Exactly solvable pieces for the spin-3/2 Heisenberg model on the plaquette square lattice, J = (1/2, 1)

Spins 3/2 sit on the infinite plaquette square lattice. Its 2D cell has four sites (A1 to A4), and A2(0,−1) is A2 shifted by (0,−1) cells. Each cell's eight bonds form two symmetry classes:
class 1, J₁ = 1/2: A1–A2, A1–A4, A2–A3, A3–A4 (making squares)
class 2, J₂ = 1: A1–A2(0,−1), A1–A4(−1,0), A2–A3(−1,0), A3–A4(0,1) (making squares)
H = Σ J Sᵢ·Sⱼ counts each bond once, with ħ = 1. Bound the ground-state energy per site, e.

Decimal bounds are rounded outwards (lower ones down, upper ones up). Gaps and percentages come from the printed numbers.

Let cₖ be the mean of ⟨S·S⟩ over class k. The classes have 1 and 1 bonds per site, so e = (1/2)c₁ + c₂. An operator inequality on a small piece, averaged over its symmetry copies, constrains c₁ and c₂ in any state. Minimizing e under such constraints gives a lower bound. A piece's sites are numbered as listed, and a sum of spins shares its letter with its quantum number.

Single bonds allow −15/4 ≤ c₁, c₂ ≤ 9/4, so e ≥ −45/8, with the optimum c = (−15/4, −15/4).

Stars.
(a) On the three-arm star {A1, A2, A2(0,−1), A4(−1,0)}, K = S₂+S₃+S₄ and T = S₁+K give S₁·K = (1/2)T(T+1) − (1/2)K(K+1) − 15/8, with minimum −33/4 at (K, T) = (9/2, 3) (next −27/4 at (7/2, 2), then −21/4 at (5/2, 1)). Its bonds 1–2 (class 1) and 1–3, 1–4 (class 2) give c₁ + 2c₂ ≥ −33/4, which the last optimum's −45/4 violates.
By (a), e = (1/2)(c₁ + 2c₂) ≥ −33/8, now at c = (−9/4, −3).

Complete multipartite pieces.
(b) On the square {A1, A3(−1,0), A2, A4(−1,0)} (opposite corners first), K = S₁+S₂, L = S₃+S₄ and T = K+L give K·L = (1/2)T(T+1) − (1/2)L(L+1) − (1/2)K(K+1), with minimum −12 at (K, L, T) = (3, 3, 0) (next −11 at (3, 3, 1)). Its bonds 1–3, 2–4 (class 1) and 1–4, 2–3 (class 2) give 2c₁ + 2c₂ ≥ −12, which the last optimum's −21/2 satisfies.
They gain nothing, as c = (−9/4, −3) still satisfies all 3 inequalities kept for these pieces. The others are 4c₁ ≥ −12, from equal weights on the square {A1, A3, A2, A4} (opposite corners first); and 4c₂ ≥ −12, from equal weights on the square {A1, A3(−1,−1), A2(0,−1), A4(−1,0)} (opposite corners first).

Trial states give upper bounds.
Put A2 and A4 down and A1 and A3 up in every cell. Then 4 of 4 and 4 of 4 bonds are antiparallel, so c = (−9/4, −9/4) and e ≤ −27/8 = −3.375.
On each antiparallel bond, with i up and j down, now apply exp(−2iθ SˣᵢSʸⱼ), and write s = sin θ, u = cos θ. These gates commute, and a partner of spin S shortens a site's mean spin by u^(2S). Summing 2S over a site's partners gives m = 12. With g = uᵐ⁻¹, a gated bond's ⟨S·S⟩ is multiplied by gᵢgⱼ + s(gᵢ + gⱼ):
  c₁ = −(9/4)u²² − (9/2)su¹¹
  c₂ = −(9/4)u²² − (9/2)su¹¹
At s = 0.09, c ≈ (−2.4447, −2.4447) and e ≤ −3.6670.
Or isolate the square {A1, A3(−1,−1), A2(0,−1), A4(−1,0)}, repeated in every cell. Rotation-averaged ground states make all other bonds vanish. On {A1, A3(−1,−1), A2(0,−1), A4(−1,0)}, the levels are those of (b). So e ≤ (−12)/4 = −3.

Each row keeps the pieces above it, except in the last column. Gaps run from the exact fractions above to the −3.6670 of the gated state, relative to its magnitude.
pieces added | inequalities kept for these pieces (the strongest for each left side) | e ≥ | gap | e ≥ from these and single bonds
single bonds | 4 | −5.6250 | 53% | −5.6250
stars | 5 | −4.1250 | 12% | −4.1250
complete multipartite pieces | 3 | −4.1250 | 12% | −4.5000
The last column also rests on:
  for complete multipartite pieces, e = (1/4)(2c₁ + 2c₂) + (1/8)(4c₂) ≥ −3 − 3/2 = −9/2
Of the inequalities kept in all rows together, four aren't printed above, as no bound in the table needs them.

So −4.1250 ≤ e ≤ −3.6670. With e ≤ −3.6670, single bonds and the lettered inequalities force c₁ ≤ 0.166; c₂ ≤ −1.792.

Varying J₁ alone also uses:
  2c₂ ≥ −6, from equal weights on the two-arm star {A1, A2(0,−1), A4(−1,0)}
  2c₁ + c₂ ≥ −33/4, from equal weights on the three-arm star {A1, A2, A4, A2(0,−1)}
  2c₁ + 2c₂ ≥ −21/2, from equal weights on the four-arm star {A1, A2, A4, A2(0,−1), A4(−1,0)}
The bound is then a broken line:
J₁ | optimal c | e ≥
0 to 1 | (−9/4, −3) | −3 − (9/4)J₁
1 to 2 | (−3, −9/4) | −9/4 − 3J₁